A conformal image of the disc, of degree 6

The region is the image of |z| < 1 under f = z + 3z²/8 + z³/4 + z⁴/8 + z⁵/10 + z⁶/24. Bound the lowest eigenvalue λ of the continuum −∇² with a hard wall.

Bounds are rounded outwards (lower ones down, upper ones up). Gaps and percentages come from the printed bounds.

Here f′ = 1 + 3z/4 + 3z²/4 + z³/2 + z⁴/2 + z⁵/4. As (1 − z)f′ = 1 − z/4 − z³/4 − z⁵/4 − z⁶/4 has a positive real part, f is close-to-convex and so one-to-one (Kaplan). Pulled back to the disc, with z = r exp(iθ), the problem is −∇²ψ = λ|f′|²ψ. The area is π(1 + 9/32 + 3/16 + 1/16 + 1/20 + 1/96) ≤ 1.59167π, so with j = 2.4048255…, Faber–Krahn gives λ ≥ j²/1.59167 ≥ 3.633. The trial state 1 − r² gives λ ≤ 1/(1/6 + 3/128 + 3/320 + 1/480 + 1/840 + 1/5376) ≤ 4.928. The torsion function solves −∇²w₁ = |f′|² term by term:

source | term of w₁ | ∫source×w₁/π
1 | (1 − r²)/4 | 297/1792
9r²/16 | 9(1 − r⁴)/256 | 0.032344
9r⁴/16 | (1 − r⁶)/64 | 0.016586
r⁶/4 | (1 − r⁸)/256 | 0.004501
r⁸/4 | (1 − r¹⁰)/400 | 0.003040
r¹⁰/16 | (1 − r¹²)/2304 | 0.000548
3r/2 × cos θ | 3(r − r³)/16 × cos θ | 0.037863
9r³/8 × cos θ | 3(r − r⁵)/64 × cos θ | 0.014683
3r⁵/4 × cos θ | (r − r⁷)/64 × cos θ | 0.006010
r⁷/2 × cos θ | (r − r⁹)/160 × cos θ | 0.002716
r⁹/4 × cos θ | (r − r¹¹)/480 × cos θ | 0.000982
3r²/2 × cos 2θ | (r² − r⁴)/8 × cos 2θ | 65/5376
3r⁴/4 × cos 2θ | 3(r² − r⁶)/128 × cos 2θ | 0.003700
3r⁶/4 × cos 2θ | (r² − r⁸)/80 × cos 2θ | 0.002503
r⁸/4 × cos 2θ | (r² − r¹⁰)/384 × cos 2θ | 0.000603
r³ × cos 3θ | (r³ − r⁵)/16 × cos 3θ | 0.002623
3r⁵/4 × cos 3θ | 3(r³ − r⁷)/160 × cos 3θ | 0.001330
3r⁷/8 × cos 3θ | (r³ − r⁹)/192 × cos 3θ | 0.000480
r⁴ × cos 4θ | (r⁴ − r⁶)/20 × cos 4θ | 0.001057
3r⁶/8 × cos 4θ | (r⁴ − r⁸)/128 × cos 4θ | 0.000284
r⁵/2 × cos 5θ | (r⁵ − r⁷)/48 × cos 5θ | 1/8064

The last column adds up to m₁ ≤ 0.30981. The disc with the same torsional rigidity πm₁ has a lower level (Kohler-Jobin), so λ ≥ j²/√(8m₁) ≥ 3.6734. Iterate −∇²wₙ₊₁ = |f′|²wₙ exactly, with mₙ = ∫|f′|²wₙ/π and m₀ = area/π. Then wₙ has the energy m₂ₙ₋₁/m₂ₙ, an upper bound, and the variance m₂ₙ₋₂/m₂ₙ − (m₂ₙ₋₁/m₂ₙ)². From below, Payne–Rayner's (∫ψ)² ≥ (4π/λ)∫ψ² gives λ²ⁿ⁺¹ ≥ 4/m₂ₙ, and Temple can use λ₂ ≥ 7.26, twice Faber–Krahn's bound (Krahn–Szegő).

n | m₂ₙ₋₁ | m₂ₙ | variance | Payne–Rayner | Temple | upper | Temple's gap/upper | time so far
1 | 0.3098041 | 0.08068377 | 4.984 | 3.6735 | 2.382 | 3.840 | 38% | 3 ms
2 | 0.02169035 | 0.005861639 | 0.072 | 3.6881 | 3.680 | 3.701 | 0.57% | 20 ms
3 | 0.001585594 | 0.0004289889 | 0.0026 | 3.6905 | 3.69539 | 3.69612 | 0.020% | 70 ms

The best mixtures of the first two, three and four iterates put λ in [3.6870, 3.6967], [3.695916, 3.695949] and [3.695945, 3.695946]. Against the last upper bound, Faber–Krahn is 1.7% too low, and Kohler-Jobin 0.61%.